Extended Bose–Hubbard model on the ruby lattice at filling 1/3

Each site of the infinite ruby lattice (the 3.4.6.4 tiling) holds any number of bosons, n = b†b. A site has 2 hexagon bonds and 2 triangle bonds.
H = −Σ_hexagon K_ij − 2 Σ_triangle K_ij + ½ Σ_hexagon n_i n_j + Σ_triangle n_i n_j + Σ u_i, with K_ij = b_i†b_j + h.c. and u = 3n(n − 1).
Bound e, the lowest energy per site at mean density ⟨n⟩ = 1/3.

Bounds and percentage ranges are rounded outwards (lower ends down, upper ends up). Gaps and other percentages come from the printed numbers.

Anderson's bound writes H as a sum of overlapping cluster Hamiltonians h, each at least its lowest level. A chemical potential handles the density: replacing u by v = u + 6n shifts e by 2. Each h conserves N = Σ n, so small N can be diagonalized (levels at or near the minimum are rounded down, to certified floors). For the tail of large N, h is bounded by a sum of one-site floors, since ±K_ij ≤ n_i + n_j, and n_i n_j ≥ 0.
A hexagon bond has h = −K₁₂ + ½n₁n₂ + (1/6)(v₁ + v₂). On |1, 1⟩, |2, 0⟩ (symmetrized) it is [5/2, −2; −2, 3]. For N = 0…2 the lowest levels are 0, −0.0001, 0.734. For whole n the floor is 0.5n² − 0.5n ≥ 0 on each end, so h ≥ 0 for all N.
A triangle bond has 2 times the h of a hexagon bond.
So e ≥ −2 − 0.0001 − 0.0002 ≥ −2.001.

For the star of bonds around a site, let h be 0.56u + 2.25n at the centre, plus the mean of 0.18u + 0.66n − K + 0.5n n_centre over its 2 hexagon neighbours, plus the mean of 0.26u + 1.48n − 2K + n n_centre over its 2 triangle neighbours. For N = 0…4 the lowest levels are 0, −0.3422, −0.3413, −0.128, 0.276, and none is below 0.875 from there to N = 8. For whole n the floor is 1.68n² − 2.43n ≥ 0.6n − 1.35 on the centre, 0.27n² − 0.44n ≥ 0.6n − 1 on each of 2 tips and 0.39n² − 0.65n ≥ 0.6n − 0.94 on each of 2 tips, so h ≥ 0.6N − 5.23, which is at least 0.17 from N = 9 on. The stars add up to H with u replaced by u + 4.39n, so e ≥ −439/300 − 0.3422 ≥ −1.806.

Trial states bound e from above. The best Gutzwiller product of one-site states that was found has probabilities P(0), P(1), … ≈ 0.693, 0.282, 0.024, 0.001, <0.001, … with |⟨b⟩| = 0.57. From its unrounded amplitudes, on-site energy 0.162, neighbours' interaction 0.167 and hopping −1.931 give e ≤ −1.602. Products of clusters of 2 sites, holding 1/6 of the hexagon bonds and 1/3 of the triangle bonds, give −1.616. Those of 3 sites, holding all the triangle bonds, give −1.659.

In the table, a cluster's bonds first have equal weights within a class, each with its share of its ends. Then each u, n, K_ij and n_i n_j gets its own weight. The chemical potential is optimized for every entry. Sectors up to the listed N (lower for a row's smaller clusters) are certified one by one, on symmetric states, which hold the lowest level by Perron–Frobenius. A double star is a bond and every bond that touches it. A star's rim is the bonds among its tips. 'With all neighbours' adds every adjacent site, and all bonds among them. An asterisk means that the tail's floor is reached, so a higher N could do better. Gaps from the reweighted bounds to −1.659 are relative to T = 1.91, the size of the hopping energy in the cluster product.
clusters | sites | N ≤ | states in the largest sector | e ≥ (equal) | e ≥ (reweighted) | gap | seconds
bonds | 2, 2 | 24 | 13 | −2.001 | −2.001 | 18% | 0.2
triangles + hexagon bonds | 3, 2 | 4 | 4 | −2.001 | −2.001 | 18% | 0.05
4-rings | 4 | 5 | 14 | −1.850 | −1.850 | 10% | 0.03
stars | 5 | 9 | 245 | −1.808 | −1.805 | 7.6% | 0.4
stars with their rims | 5 | 9 | 245 | −1.810 | −1.804 | 7.6% | 0.5
double stars | 8, 7 | 18 | 80643 | −1.782 | −1.755 | 5.0% | 43
bonds with all neighbours | 8, 7 | 13 | 38760 | −1.774 | −1.754* | 5.0% | 18
triangles with all neighbours | 9 | 15 | 81891 | −1.770 | −1.752* | 4.9% | 19

For the triangles with all neighbours, leaving the weights of n, of u or of the bonds unoptimized gives −1.753, −1.757 or −1.765. With all weights free, also making equivalent sites agree on every P(n) up to n = 4 adds nothing visible. Thus −1.752 ≤ e ≤ −1.659, and the Gutzwiller bound is too high by 2.9% to 7.9% of T.

With the hopping scaled by s, using reweighted stars with their rims:
s | e ≥ | Gutzwiller e ≤ | its largest |⟨b⟩|
1/4 | −0.367 | −0.214 | 0.53
1/2 | −0.833 | −0.656 | 0.55
3/4 | −1.315 | −1.123 | 0.56
5/4 | −2.297 | −2.087 | 0.57
3/2 | −2.792 | −2.577 | 0.57
2 | −3.785 | −3.562 | 0.57
As e is concave in s, the true hopping energy at s = 1 is at least (−3.785 + 1.659)/1 = −2.126 and at most (−1.659 + 0.367)/0.75 < −1.722.